Bottom of the lowest band, from local energies, in an oblique lattice with plane group p2

A particle in the infinite continuum has H = −∇² + V, where

V = −0.8 C₁ − 0.5 C₂
C₁ = cos y
C₂ = cos(x − y)

The coordinates are the phases bᵢ·r of the cell's reciprocal basis, so ∇² = ∂x² + 0.5∂x∂y + 1.25∂y², with energies in units of ħ²b₁²/2m. Reciprocal vectors G = (h, j) have integer entries, and |G|² = h² + 0.5hj + 1.25j². Bound the least energy E₀, which is measured from V's mean.

Bounds are rounded outwards (lower ones down, upper ones up). Percentages come from the printed numbers.

Term by term, V ≥ v = −(0.8×1 + 0.5×1) = −1.3. To improve on E₀ ≥ −1.3, write H = (∇ + ∇S)†·(∇ + ∇S) + ε, with S real and periodic. Here ε = V + ∇²S − |∇S|² is the local energy of exp(−S). The first term is nonnegative and annihilates exp(−S), so min ε ≤ E₀ ≤ max ε (Barta).

Build S from C₁ and C₂. Each symmetrized wave C below has −∇²C = tC, so its coefficient in ∇Cᵢ·∇Cⱼ is that in CᵢCⱼ times (tᵢ + tⱼ − t)/2.

wave | t | size at most
C₁ | 1.25 | 1
C₂ | 1.75 | 1
C₃ = cos x | 1 | 1
C₄ = cos(x − 2y) | 5 | 1
C₅ = cos 2y | 5 | 1
C₆ = cos(2x − 2y) | 7 | 1

C₁² = 1/2 + (1/2) C₅, so |∇C₁|² = 5/8 − (5/8) C₅
C₁C₂ = (1/2) C₃ + (1/2) C₄, so ∇C₁·∇C₂ = (1/2) C₃ − (1/2) C₄
C₂² = 1/2 + (1/2) C₆, so |∇C₂|² = 7/8 − (7/8) C₆

For S = s₁C₁ + s₂C₂, ε has mean −0.625 s₁² − 0.875 s₂², and its terms include C₁ times −0.8 − 1.25 s₁ and C₂ times −0.5 − 1.75 s₂.

The coefficients −0.64 and −2/7 would make ∇²S cancel V. Tuned for a term-by-term estimate, S = −0.28 C₁ − 0.28 C₂ gives
ε = −0.1176 − 0.45 C₁ − 0.01 C₂ − 0.0784 C₃ + 0.0784 C₄ + 0.049 C₅ + 0.0686 C₆.
The waves add up to at most 0.7344 in size, so E₀ ≥ −0.852.

Tuned for the true minimum, S = −0.38 C₁ − 0.2 C₂ gives
ε = −0.12525 − 0.325 C₁ − 0.15 C₂ − 0.076 C₃ + 0.076 C₄ + 0.09025 C₅ + 0.035 C₆.
Subdivision proves −0.544 ≤ ε ≤ 0.48 everywhere.

Since min ε is concave in S, it can be maximized numerically, and then proved by subdivision. The listed waves join S in order of their terms' sizes in the last ε above. The shortfall is measured from the upper end of −0.301752 ≤ E₀ ≤ −0.301751, which Ritz's method and a Schur complement give in 469 fully symmetric functions (the ground state is positive, so it has that symmetry).

waves in S | rounded coefficients of C₁, C₂ | E₀ ≥ | relative shortfall | time
C₁ and C₂ | −0.38, −0.20 | −0.544 | 80% | 18 ms
+ C₃, C₅ | −0.47, −0.20 | −0.407 | 35% | 55 ms
+ C₄, C₆ | −0.51, −0.24 | −0.358 | 19% | 55 ms
+ 6 more from the previous row's ε | −0.56, −0.26 | −0.322 | 6.7% | 81 ms
+ 12 more from the previous row's ε | −0.59, −0.27 | −0.3056 | 1.3% | 0.2 s
+ 24 more from the previous row's ε | −0.59, −0.27 | −0.30202 | 0.089% | 0.7 s

Add one wave to C₁ and C₂ and optimize again. C₃ with a rounded coefficient of −0.13 gives E₀ ≥ −0.434 (removing 45% of the shortfall), C₄ with 0.033 gives −0.452 (38%), C₅ with 0.028 gives −0.475 (28%) and C₆ with 0.013 gives −0.491 (22%).

Second-order perturbation theory gives −0.8²×(1/2)/1.25 − 0.5²×(1/2)/1.75 ≈ −0.3274, which is provably too low, by about 8.5% of |E₀|.